Thermal magnetization of the spin-½ transverse-field Ising antiferromagnet on the sawtooth chain at T = 5

The infinite sawtooth chain has sites A and B in each cell (x). With a bare letter meaning cell 0, the bonds of type 1 are the translates of A–B and A–B(−1); those of type 2 are the translates of A–A(1). Each site has Pauli matrices X, Y, Z, and H is the sum of XᵢXⱼ over bonds of type 1, (1/2) XᵢXⱼ over bonds of type 2 and −Zᵢ over sites. Bound ⟨Z₁⟩, where spin 1 is on A, in any equilibrium state at temperature T = 5 that has all of H's symmetries.

Bounds are rounded outwards (lower ones down, upper ones up), unless marked "about". Gaps come from the printed numbers.

In equilibrium no local operator a can lower the free energy, which gives the energy–entropy balance ⟨a†[H,a]⟩/T ≥ ⟨a†a⟩ ln(⟨a†a⟩/⟨aa†⟩). The right side is convex, and so at least its tangent (1 + t)⟨a†a⟩ − c⟨aa†⟩ whenever c ≥ eᵗ.

Number the nearby sites 2 = B, 3 = B(−1), 4 = A(1), 5 = A(−1). Then [H, X₁] = −2iY₁ and [H, Z₁] = −2iY₁X₂ − 2iY₁X₃ − iY₁X₄ − iY₁X₅, and so on. Symmetry, with complex conjugation, reduces the averages needed below to m₁ = ⟨Z₁⟩, m₂ = ⟨X₁X₂⟩ and m₃ = ⟨X₁X₄⟩. Each inequality is scaled to whole numbers.

For a lower bound:
a = X₁ + iY₁ has ⟨a†a⟩ = 2 − 2m₁, ⟨aa†⟩ = 2 + 2m₁ and ⟨a†[H,a]⟩ = −4 + 4m₁ − 4m₂ − 2m₃, and with t = −1/8, c = 23/26 gives −203 + 1123m₁ − 208m₂ − 104m₃ ≥ 0.
The positive operator (1 + X₂X₄)(1 + X₁X₄) gives 1 + 2m₂ + m₃ ≥ 0.
Added with weights 1, 98, these make −105 + 1123m₁ − 12m₂ − 6m₃ ≥ 0. As no m exceeds 1 in size, m₁ ≥ 87/1123, about 0.077.

For an upper bound:
a = X₁ − iY₁ has ⟨a†a⟩ = 2 + 2m₁, ⟨aa†⟩ = 2 − 2m₁ and ⟨a†[H,a]⟩ = 4 + 4m₁ − 4m₂ − 2m₃, and with t = 1/2, c = 5/3 gives 17 − 83m₁ − 12m₂ − 6m₃ ≥ 0.
The positive operator (1 + X₂X₄)(1 + X₁X₄) gives 1 + 2m₂ + m₃ ≥ 0.
Added with weights 1, 6, these make 23 − 83m₁ ≥ 0. So m₁ ≤ 23/83, about 0.277.

Imposing this for every a on k connected sites, at 12 equally spaced t up to ±0.6875, with stationarity and positive density matrices on k + 1 sites, is a semidefinite program. Gaps are relative to a 14-site cluster's uncertified 0.19.
k | shapes of k sites | unknown averages | m₁ ≥ | m₁ ≤ | gap | time
1 | 2 | 8 | 0.094 | 0.328 | 123% | 0.6 s
2 | 2 | 39 | 0.150 | 0.230 | 42% | 0.3 s
3 | 4 | 183 | 0.169 | 0.215 | 24% | 5 s

At k = 3, the range is [−0.955, 0.958] without the balance inequalities, [0.169, 0.305] with only the negative t, [0.143, 0.215] with only the positive t, and [0.168, 0.216] with four t up to ±0.5625. Leaving out stationarity gives [0.164, 0.220]. At other temperatures, with the t spaced to suit, it is [0.048, 0.052] at T = 20, [0.092, 0.106] at T = 10, [0.285, 0.412] at T = 5/2 and [0.456, 0.656] at T = 5/4.